Certified bond orders and spin correlations of a triangle in the Hubbard model

The three sites have one orbital each, and the three bonds are 1–2–3 and 1–3. The Hamiltonian is H = −t Σ hᵢⱼ + U Σ nᵢ↑nᵢ↓, where hᵢⱼ = Σσ (c†ᵢσ cⱼσ + h.c.) hops along a bond. Here t = 1 and U = 6, so energies are in units of t.

Consider the lowest state of this finite lattice model with three electrons and total spin S = Sᶻ = 1/2, or the equal mixture if there are several. We bound its expectation values of three local operators X, such as h₁₂, n₁↑n₁↓ and S₁·S₂. A bond's order is ⟨hᵢⱼ⟩/2.

Bounds are rounded outwards (lower ones down, upper ones up). Ratios and percentages come from the printed numbers.

The one-electron levels are −2 and 1 (twice), so three free electrons leave an open shell, with one in the two orbitals at 1. A numerical eigenvector of spin 1/2 over nine determinants shows that the lowest doublet has ⟨H⟩ ≤ −0.9242, against −0.6718 for the best determinant found, a correlation energy of 0.2524. So that doublet's ⟨X⟩ lies between the least and greatest values over all moments that obey its ceiling on ⟨H⟩, make ⟨A†B⟩ a positive semidefinite matrix, and have ⟨A†Z⟩ = 0 for Z = Σnᵢ − 3 and the total Sᶻ − 1/2 and S⁺. Operators that lead to an impossible sector are set to annihilate the state. They are also invariant under the six permutations of the sites that preserve H. A and B run over 1, cᵢσ, nᵢ, nᵢ↑nᵢ↓, cᵢ↑cᵢ↓ and the spins Sᵢ and the families below, together with adjoints, spin-rotated images and i ↔ j.

level | added | moments | ⟨H⟩ ≥ | room under the ceiling | room/correlation energy | seconds for all X
1 | nᵢ↓cᵢ↑ on the 3 sites | 17 | −1.2283 | 0.3041 | 120% | 0.2
2 | Sᶻᵢcⱼ↑ + S⁻ᵢcⱼ↓ on the 3 bonds | 26 | −0.9504 | 0.0262 | 10% | 0.3
3 | three-site density matrices, ρ ⪰ 0 on the 1 connected triples | 59 | −0.9244 | 0.0002 | 0.079% | 0.4
4 | stationarity conditions, ⟨[H, A†B]⟩ = 0, true of any eigenstate, for A and B of the form cᵢ↑ or nᵢ↓cᵢ↑ | 59 | −0.9244 | 0.0002 | 0.079% | 0.4

Each end of each interval on ⟨X⟩ has its own verified certificate.

X | level 1 | level 2 | level 3 | level 4 | symmetry-averaged trial state
h₁₂ | [0.38, 0.84] | [0.497, 0.666] | [0.5646, 0.5773] | [0.5709, 0.5710] | 0.5710
n₁↑n₁↓ | [0.013, 0.089] | [0.031, 0.060] | [0.0427, 0.0449] | [0.0438, 0.0439] | 0.0438
S₁·S₂ | [−0.240, −0.183] | [−0.227, −0.205] | [−0.2180, −0.2163] | [−0.2172, −0.2171] | −0.2171

A worse trial state raises the ceiling. At level 3 the interval for h₁₂ then grows like this:

ceiling raised by | room | interval | width/√room
0 | 0.0002 | [0.5646, 0.5773] | 0.90
0.0001 | 0.0003 | [0.5627, 0.5792] | 0.95
0.0004 | 0.0006 | [0.5587, 0.5832] | 1.0
0.002 | 0.0022 | [0.5465, 0.5950] | 1.0

From the first row to the third, the width goes as the room to the power 0.60.